Completing the square for HeH₄⁵⁺ as a crossed bow tie

Nucleus 1 (charge 2) is at (0,0,0); nuclei 2,3 (charge 1) are at height z = 1.2, 0.6 from the z axis, at azimuths 0° and 180°; nuclei 4,5 (charge 1) are at height z = −1.2, 0.6 from the z axis, at azimuths 90° and 270°. They are held fixed. An electron in ℝ³, at distances r₁, …, r₅ from them, has H = −½Δ − 2/r₁ − 1/r₂ − 1/r₃ − 1/r₄ − 1/r₅ in atomic units. We bound its ground energy E from below by an inequality that holds point by point.

Bounds are rounded outwards (lower ones down, upper ones up). Gaps, and the percentages of them closed, come from the printed numbers.

For any real vector field F, ‖∇ψ + Fψ‖² ≥ 0 shows that E is at least the infimum of W = V + ½div F − ½|F|², V being H's potential. With unit vectors uᵢ pointing away from the nuclei, div uᵢ = 2/rᵢ. So F = 2u₁ + u₂ + u₃ + u₄ + u₅ cancels V exactly, but reaches |F| = 6 far away and proves only E ≥ −18.

The point group D₂d makes the sites within {2–5} equivalent. The distances are
site | to 1 | to 2 | to 3 | to 4 | to 5
1 | 0 | 1.34 | 1.34 | 1.34 | 1.34
2 | 1.34 | 0 | 1.2 | 2.55 | 2.55

Keep those cusps but let F = Σ fᵢuᵢ weaken with tᵢ = rᵢ/(rᵢ + 1.5). Then V + ½div F = Σ [(fᵢ − Zᵢ)/rᵢ + ½uᵢ·∇fᵢ], Zᵢ being the charges. Tuning the coefficients, and then searching among round ones nearby, gives
f₁ = 2 − 1.4t₁ + 4.5t₁² + 5.5t₁(t₂+t₃+t₄+t₅),
f₂ = 1 − 3.1t₂ − 5.7t₂² + 2.7t₂t₁ − 0.6t₂t₃ − 0.2t₂(t₄+t₅),
and the others by symmetry. Far away every t is 1, so Σ fᵢ = 27.1 + 4×(−6.1) = 2.7 and W = −3.645. At some nearer points, in floating point, with W from the two rounded columns before it:
point | all tᵢ | all fᵢ | V + ½div F | ½F² | W
midway 2–3 | 0.44 0.29 0.29 0.62 0.62 | 6.71 −0.13 −0.13 −2.70 −2.70 | −3.741 | 1.091 | −4.832
midway 1–2 | 0.31 0.31 0.42 0.56 0.56 | 5.14 −0.39 −1.12 −2.34 −2.34 | −3.798 | 1.032 | −4.830
midway 2–4 | 0.22 0.46 0.50 0.46 0.50 | 4.25 −1.58 −1.95 −1.58 −1.95 | −2.987 | 2.163 | −5.150
1.5 beyond 2, seen from the centroid | 0.65 0.50 0.61 0.73 0.73 | 12.23 −1.42 −2.25 −3.46 −3.46 | −1.732 | 2.075 | −3.807
At a nucleus W stays finite, but can depend on the direction of approach: −5.16 at 1 and −4.43 ± 0.50 at 2. The lowest value that a search finds is −5.172, at the distances 0.52, 1.5, 1.8, 1.2, 1.2 from the nuclei. Points prove nothing between them, so interval arithmetic covers space, up to symmetry, with about 500000 boxes, and proves W ≥ −5.18 in all of them and beyond. Hence E ≥ −5.18.

W is concave in the coefficients, so tuning them is a convex problem. The proved floors below come from unrounded coefficients, tuned with a penalty on their size and a margin far away to spare boxes; the last column is the optimum without those, on sample points and uncertified. If ten million boxes give no proof, the penalty is raised, and the table counts only the last try. Gaps are measured from the top of −4.9933 ≤ E ≤ −4.9880, which 18 Sturmian shells give in 2.4 s.
terms in fᵢ | coefficients | E ≥ | gap/(−E) | boxes | time | optimum
tᵢ | 2 | −6.72 | 35% | 2000 | 0.2 s | −6.69
up to tᵢ² | 4 | −5.85 | 17% | 20000 | 0.5 s | −5.82
up to tᵢ⁴ | 8 | −5.46 | 9.5% | 100000 | 0.4 s | −5.32
up to tᵢ², tᵢtⱼ | 8 | −5.12 | 2.6% | 1000000 | 4.5 s | −5.11
up to tᵢ³, tᵢtⱼ | 10 | −5.092 | 2.1% | 3000000 | 9.2 s | −5.087
up to tᵢ⁴, tᵢtⱼ, tᵢ²tⱼ, tᵢtⱼ² | 20 | −5.007 | 0.38% | 8000000 | 26 s | −5.004

From the optimum −5.82, two more powers of tᵢ close 60% of the gap, and the products tᵢtⱼ instead close 85%. Leaving out one product and its symmetric partners lowers the optimum −5.11 to −5.25 for t₁t₂ (1.34 apart), −5.17 for t₂t₃ (1.2 apart) and −5.15 for t₂t₄ (2.55 apart).